Ising model on the rhombohedral lattice of chains, with J₁, J₂, J₃ and Y

The infinite rhombohedral lattice of chains consists of the integer points (x, y, z) with x − y ≡ z mod 3, with metric R² = 10x² + 10xy + 10y² + z². Each site has a spin σ = ±1, and H = Σ J σᵢσⱼ + Σ Y σᵢσⱼσₖσₗ, counting each pair once, with couplings labelled by symmetry class. Y acts on every image of the tetrahedron (0,0,0), (1,0,1), (0,1,2), (0,0,3) (6 per site).

class | R² | example | pairs per site
1 | 9 | (0,0,0) to (0,0,3) | 1
2 | 11 | (0,0,0) to (1,0,1) | 3
3 | 14 | (0,0,0) to (0,1,2) | 3

Bound the ground-state energy per site, E₀, for (J₁, J₂, J₃, Y) = (4, 3, 1, 1), (3, −1, 3, 1) and (3, 2, 2, −1).

With spatial averages C = ⟨σᵢσⱼ⟩ and U = ⟨σᵢσⱼσₖσₗ⟩, the energy per site is E = J₁C₁ + 3J₂C₂ + 3J₃C₃ + 6YU. An inequality that holds in every state of a small cluster can be averaged over all the cluster's symmetry images. That makes it a linear constraint on these moments in any configuration, periodic or not. Below, a, b, c, … are the values on a cluster's sites, in order, and brackets give the classes of their pairs. Each step adds a constraint that the last optimum violates, and minimizes E again. The steps were picked from a wider search, with the final certificate known.

For (4, 3, 1, 1), E = 4C₁ + 9C₂ + 3C₃ + 6U. Term by term, E ≥ −22 at the moments (C₁, C₂, C₃, U) = (−1, −1, −1, −1).
On the triangle a (0,0,0), b (1,0,1), c (0,0,3) [ac in class 1; ab in 2; bc in 3], ⟨(a+b+c)²⟩ = 3 + 2C₁ + 2C₂ + 2C₃ ≥ 1, as the sum is odd, so L₁ = 1 + C₁ + C₂ + C₃ ≥ 0. It was −2 at the last optimum; now linear programming gives E ≥ −16 at (−1, −1, 1, −1).
On the tetrahedron a (0,0,0), b (1,0,1), c (0,1,2), d (0,0,3) [ad in 1; ab, bc, cd in 2; ac, bd in 3; abcd in U], ⟨(1−a)(1−b)(1−c)(1−d) + (1+a)(1+b)(1+c)(1+d)⟩ = 2 + 2C₁ + 6C₂ + 4C₃ + 2U, so L₂ = 1 + C₁ + 3C₂ + 2C₃ + U ≥ 0. It was −2; now E ≥ −10 at (−1, −1/3, 1, −1).
On the sites of L₂, ⟨(1−a)(1+b)(1+c)(1−d) + (1+a)(1−b)(1−c)(1+d)⟩ = 2 + 2C₁ − 2C₂ − 4C₃ + 2U, so L₃ = 1 + C₁ − C₂ − 2C₃ + U ≥ 0. It was −8/3; now E ≥ −8 at (1, −1, 1, −1).
On the sites of L₂, ⟨(1−a)(1−b)(1+c)(1+d) + (1+a)(1+b)(1−c)(1−d)⟩ = 2 − 2C₁ + 2C₂ − 4C₃ + 2U, so L₄ = 1 − C₁ + C₂ − 2C₃ + U ≥ 0. It was −4; now E ≥ −6 at (0, 0, 0, −1).
The certificate is E + 6 = (13/4)L₂ + (5/4)L₃ + (1/2)L₄ + (1 + U), in which no term is negative. From above, a search of periodic cells suggests σ = −1 only where z ≡ 0 mod 4 (4-site cell). Per cell 2 of 4, 6 of 12 and 6 of 12 pairs are antiparallel, which matches the optimum, so E₀ = −6.
Relative to the ordering energy (a uniformly random configuration’s energy minus this one’s), 6, the gap went 267%, 167%, 67%, 33%, 0, and dropping one constraint reopens it to 133% (L₂), 42% (L₃) or 33% (L₄). The simpler choice of σ = −1 only where z ≡ 0 mod 2 (2-site cell) has moments (−1, −1, 1, 1), so the certificate's nonzero term is 1 + U = 2, and it lies 2 above the lower bound.

For (3, −1, 3, 1), E = 3C₁ − 3C₂ + 9C₃ + 6U. With L₁ to L₄, E ≥ −21 at (−1, 1, −1, −1).
On (0,0,0), (1,0,1), (0,1,2) [ab, bc in 2; ac in 3], (a−b+c)² ≥ 1 gives L₅ = 1 − 2C₂ + C₃ ≥ 0. It was −2; now E ≥ −11 at (−1/3, 1/3, −1/3, −1).
On the sites of L₂, ⟨(1−a)(1+b)(1−c)(1+d) + (1+a)(1−b)(1+c)(1−d)⟩ = 2 − 2C₁ − 6C₂ + 4C₃ + 2U, so L₆ = 1 − C₁ − 3C₂ + 2C₃ + U ≥ 0. It was −4/3; now E ≥ −9 at (−1, 1/3, −1/3, −1/3).
The certificate is E + 9 = 3L₂ + (3/2)L₃ + 3L₅ + (3/2)L₆. Take σ = −1 only where x + z ≡ 0 mod 2 (2-site cell). Per cell 2 of 2, 2 of 6 and 4 of 6 pairs are antiparallel, which matches the optimum, so E₀ = −9.
Relative to the ordering energy, 9, the gap went 133%, 22%, 0, and dropping one constraint reopens it to 22% (L₂), 11% (L₃) or 22% (L₆). Dropping just L₅ costs nothing. For general couplings the multipliers are (J₁ + J₂ + 2J₃ + 4Y)/4 on L₂, (J₁ − J₂ − 2J₃ + 8Y)/4 on L₃, J₁ − J₂ + J₃ − 4Y on L₅ and (6Y − J₁)/2 on L₆. Varying J₂ alone, the proof holds for −13 ≤ J₂ ≤ 2. Below −13 the structure is beaten by σ = +1 everywhere, with moments (1, 1, 1, 1). Above 2 it is beaten by σ = −1 only where z ≡ 0 mod 4 (4-site cell), with moments (0, 0, 0, −1).

For (3, 2, 2, −1), E = 3C₁ + 6C₂ + 6C₃ − 6U. With L₁ to L₆, E ≥ −12 at (0, 0, −1, 1).
The certificate is E + 12 = (3/2)L₁ + (3/2)L₂ + (3/2)(1 + C₃) + (15/2)(1 − U). Take σ = −1 only where z ≡ 0, 1 mod 4 (4-site cell). Per cell 2 of 4, 6 of 12 and 12 of 12 pairs are antiparallel, which matches the optimum, so E₀ = −12.
Relative to the ordering energy, 12, dropping one constraint reopens the gap to 3.6% (L₁) or 25% (L₂). As C₂ = −(1/2)L₁ + (1/2)L₂ − (1/2)(1 + C₃) + (1/2)(1 − U), any configuration within ε of E₀ has −(1/3)ε ≤ C₂ ≤ (1/3)ε.

The searches whose results were kept took 0.8 s.